The first gap of the optical superlattice 4 cos 2x − 3 cos 4x − 5 cos 8x

An atom on the infinite line has H = −d²/dx² + V with V = 4 cos 2x − 3 cos 4x − 5 cos 8x, of period π, in recoil units. Bound the gap between bands 1 and 2.

Bounds are rounded outwards (lower ones down, upper ones up). Percentages, and bounds on the gap for this V, come from the printed numbers.

V is even, so by Floquet theory gap n lies between the levels aₙ and bₙ that grow out of cos nx and sin nx. Here they are a₁ and b₁, of antiperiod π. Adding the amplitudes gives V ≥ v = −12.

a₁ is the lowest level among cos x, cos 3x, cos 5x, …, where
V cos x = 2 cos x + 0.5 cos 3x − 1.5 cos 5x − 2.5 cos 7x − 2.5 cos 9x
V cos 3x = 0.5 cos x − 0.5 cos 5x − 1.5 cos 7x − 2.5 cos 11x
V cos 5x = −1.5 cos x − 0.5 cos 3x + 2 cos 7x − 1.5 cos 9x − 2.5 cos 13x
Twice the mean of f(H − E)g, for f and g up to cos 5x, is the matrix

  [3 − E, 0.5, −1.5]
  [0.5, 9 − E, −0.5]
  [−1.5, −0.5, 25 − E]

At E = 2.87 its pivots in Gaussian elimination (exact in sign) are 0.130, 4.21 and −1.78. As one is negative, min–max gives a₁ < 2.87. On the omitted waves H − E ≥ q² + v − E, where q ≥ 7 is the wave number. So the Schur complement is at least the matrix minus Σ uuᵀ/(q² + v − E), with u each wave's column of couplings. For the lower bound take E = 2.61:

omitted | u | denominator
cos 7x | (−2.5, −1.5, 2) | 49 − 12 − 2.61 = 34.39
cos 9x | (−2.5, 0, −1.5) | 81 − 12 − 2.61 = 66.39
cos 11x | (0, −2.5, 0) | 121 − 12 − 2.61 = 106.39
cos 13x | (0, 0, −2.5) | 169 − 12 − 2.61 = 154.39

The entries that change are
(1, 1): 0.39 − 6.25/34.39 − 6.25/66.39 ≈ 0.11412
(1, 2): 0.5 − 3.75/34.39 ≈ 0.39096
(1, 3): −1.5 + 5/34.39 − 3.75/66.39 ≈ −1.41109
(2, 2): 6.39 − 2.25/34.39 − 6.25/106.39 ≈ 6.26583
(2, 3): −0.5 + 3/34.39 ≈ −0.41277
(3, 3): 22.39 − 4/34.39 − 2.25/66.39 − 6.25/154.39 ≈ 22.19931

The pivots become 0.114, 4.93 and 0.783. As none is negative, a₁ ≥ 2.61.

b₁ is the lowest level among sin x, sin 3x, sin 5x, …, where
V sin x = −2 sin x + 3.5 sin 3x − 1.5 sin 5x + 2.5 sin 7x − 2.5 sin 9x
V sin 3x = 3.5 sin x + 4.5 sin 5x − 1.5 sin 7x − 2.5 sin 11x
V sin 5x = −1.5 sin x + 4.5 sin 3x + 2 sin 7x − 1.5 sin 9x − 2.5 sin 13x
Up to sin 5x the matrix is

  [−1 − E, 3.5, −1.5]
  [3.5, 9 − E, 4.5]
  [−1.5, 4.5, 25 − E]

At E = −2.39 its pivots are 1.39, 2.58 and −0.813. As one is negative, b₁ < −2.39. For the lower bound take E = −2.73:

omitted | u | denominator
sin 7x | (2.5, −1.5, 2) | 49 − 12 + 2.73 = 39.73
sin 9x | (−2.5, 0, −1.5) | 81 − 12 + 2.73 = 71.73
sin 11x | (0, −2.5, 0) | 121 − 12 + 2.73 = 111.73
sin 13x | (0, 0, −2.5) | 169 − 12 + 2.73 = 159.73

The entries that change are
(1, 1): 1.73 − 6.25/39.73 − 6.25/71.73 ≈ 1.48556
(1, 2): 3.5 + 3.75/39.73 ≈ 3.59439
(1, 3): −1.5 − 5/39.73 − 3.75/71.73 ≈ −1.67813
(2, 2): 11.73 − 2.25/39.73 − 6.25/111.73 ≈ 11.61743
(2, 3): 4.5 + 3/39.73 ≈ 4.57551
(3, 3): 27.73 − 4/39.73 − 2.25/71.73 − 6.25/159.73 ≈ 27.55882

The pivots become 1.49, 2.92 and 0.128. As none is negative, b₁ ≥ −2.73.

So 5 ≤ a₁ − b₁ ≤ 5.6. With other numbers of waves in each sector:

waves | b₁ | a₁ | uncertainty/gap | time
1 | [−5.8, −0.9] | [−3.1, 3.1] | 208% | 7 ms
2 | [−2.92, −2.10] | [2.49, 2.96] | 24% | 4 ms
3 | [−2.73, −2.39] | [2.61, 2.87] | 11% | 6 ms
4 | [−2.69, −2.57] | [2.659, 2.753] | 4.0% | 2 ms
5 | [−2.6715, −2.6619] | [2.67330, 2.67389] | 0.19% | 2 ms
6 | [−2.67067, −2.66979] | [2.67332, 2.67370] | 0.024% | 2 ms
7 | [−2.67063, −2.67046] | [2.673348, 2.673435] | 0.0048% | 2 ms
8 | [−2.670616, −2.670588] | [2.673352, 2.673376] | 0.00097% | 2 ms

The gap therefore lies in [5.343940, 5.343992].

A band's Wannier function is centred on x = 0 if its two edges have the same parity, and on π/2 otherwise (Kohn, Zak). Certified with up to 24 waves, and rounded outwards:

band | bottom | top | centre
1 | a₀ ≥ −2.726 | b₁ ≤ −2.670 | π/2
2 | a₁ ≥ 2.673 | a₂ ≤ 3.866 | 0
3 | b₂ ≥ 5.118 | a₃ ≤ 8.897 | π/2

Changing one amplitude:

amplitude of cos 8x | a₁ − b₁
5 | [4.84, 4.85]
0 | [5.09, 5.10]
−2.5 | [5.21, 5.22]
−5 | [5.34, 5.35]
−10 | [5.60, 5.61]
−15 | [5.86, 5.87]